Certifying the spin gap of the anion of imidazole in the Pariser–Parr–Pople model

The neutral parent is C₃H₄N₂, with the SMILES c1c[nH]cn1. Its five heavy atoms, numbered in that order, have one π orbital each, and the five bonds are 1–2–3–4–5 and 1–5. The Hamiltonian is H = −t Σ hᵢⱼ + Σ εᵢnᵢ + U Σ nᵢ↑nᵢ↓ + Σ Vᵢⱼ(nᵢ − zᵢ)(nⱼ − zⱼ), where hᵢⱼ = Σσ (c†ᵢσ cⱼσ + h.c.) hops along a bond. Here t = 2.4 eV and U = 11.26 eV. The site energy εᵢ is −10 eV on nitrogen 3, −2 eV on nitrogen 5, and 0 elsewhere. The core charge zᵢ is 2 on atom 3, and 1 elsewhere. The geometry is idealized as flat, with bonds of 1.4 Å and regular rings. The last sum has each pair of atoms once. At r Å apart, Vᵢⱼ is Ohno's form U/√(1 + (Ur/14.4)²) rounded to 0.01 eV, which at the shortest distances gives 7.59 eV at 1.40 Å and 5.54 eV at 2.265 Å.

For seven π electrons in this finite lattice model, E(S) is the lowest energy with total spin S. Which spin lies lowest, and by how much?

Bounds are rounded outwards (lower ones down, upper ones up). Gaps and percentages come from the rounded numbers.

The Hückel levels are −11.112, −4.492, −1.702, 1.960 and 3.347 eV, so seven free electrons leave an open shell, with one in the orbital at 1.960 eV. Atom by atom, the frontier orbital is (0.15, −0.48, 0.25, −0.74, 0.36) at 1.960 eV.

S | multiplets | free electrons | E(S) ≤ (numerical eigenvector)
1/2 | 40 | −32.65 | −9.999
3/2 | 10 | −27.60 | −5.984

The trial states suggest Δ = E(3/2) − E(1/2) ≈ 4.015 eV, but a positive lower bound on Δ needs a lower bound on E(3/2) above −9.999 eV. We minimize ⟨H⟩ over moments for which ⟨A†B⟩ is a positive semidefinite matrix, and verify the dual solution in interval arithmetic. The sector enters as ⟨A†Z⟩ = 0 for Z = Σnᵢ − 7 and the total Sᶻ − S and S⁺, which annihilate a multiplet's top state. Operators that lead to an impossible sector are set to annihilate the state. Rung 0 draws A and B from 1, cᵢσ, nᵢ, nᵢ↑nᵢ↓, cᵢ↑cᵢ↓ and the spins Sᵢ, and each later rung adds a family, all together with adjoints, spin-rotated images and i ↔ j.

rung | added | moments | seconds | E(1/2) ≥ | E(3/2) ≥ | Δ ≥ | Δ ≤
0 | – | 145 and 145 | 0.2 | −12.070 | −6.678 | 3.321 | 6.086
1 | nᵢ↓cᵢ↑ on the 5 atoms | 205 and 205 | 0.2 | −11.327 | −6.678 | 3.321 | 5.343
2 | c†c and cc on all 10 pairs (the D, Q and G conditions) | 595 and 595 | 3.9 | −10.002 | −5.985 | 4.014 | 4.018

Rung 0 is the first to prove Δ > 0, and the last bracket is 0.10% as wide as the expected gap. So the ground state is a doublet, and these bounds put every other spin at least 4.014 eV higher. Here the sectors are small enough for verified Cholesky factorizations of H − E. With the numerical eigenvectors they give −9.9991 ≤ E(1/2) ≤ −9.9990 eV and −5.9847 ≤ E(3/2) ≤ −5.9846 eV, so 4.0143 ≤ Δ ≤ 4.0145 eV. The differences of each rung's two lower bounds, 4.649 and 4.017 eV from rung 1 on, are only estimates. At rung 2, a rotation-invariant mixture with only ⟨S²⟩ ≥ 15/4 has 260 moments and gives E(3/2) ≥ −5.985 eV, with no loss at these digits. Keeping Sᶻ = 3/2 but dropping the condition on S⁺ gives −5.985 eV, with no loss at these digits.

Some uncertified moments at rung 2, beside the trial states', are:

moment | S = 1/2, optimum | S = 1/2, trial | S = 3/2, optimum | S = 3/2, trial
⟨Sᶻ₁⟩ | −0.035 | −0.035 | 0.412 | 0.412
⟨Sᶻ₂⟩ | 0.098 | 0.098 | 0.388 | 0.388
⟨Sᶻ₃⟩ | 0.138 | 0.138 | 0.137 | 0.137
⟨Sᶻ₄⟩ | 0.256 | 0.257 | 0.401 | 0.401
⟨Sᶻ₅⟩ | 0.042 | 0.042 | 0.162 | 0.162
⟨h₁₂⟩ | 1.329 | 1.330 | 0.065 | 0.065
⟨h₁₅⟩ | 1.226 | 1.227 | 0.676 | 0.676
⟨h₂₃⟩ | 0.609 | 0.609 | 0.793 | 0.793
⟨h₃₄⟩ | 0.612 | 0.612 | 0.323 | 0.323
⟨h₄₅⟩ | 0.832 | 0.832 | 0.599 | 0.599
electrons per orbital at −11.112 | 1.910 | 1.911 | 1.918 | 1.918
electrons per orbital at −4.492 | 1.970 | 1.971 | 1.954 | 1.954
electrons per orbital at −1.702 | 1.954 | 1.954 | 1.075 | 1.075
electrons per orbital at 1.960 | 1.091 | 1.091 | 1.044 | 1.044
electrons per orbital at 3.347 | 0.075 | 0.074 | 1.009 | 1.009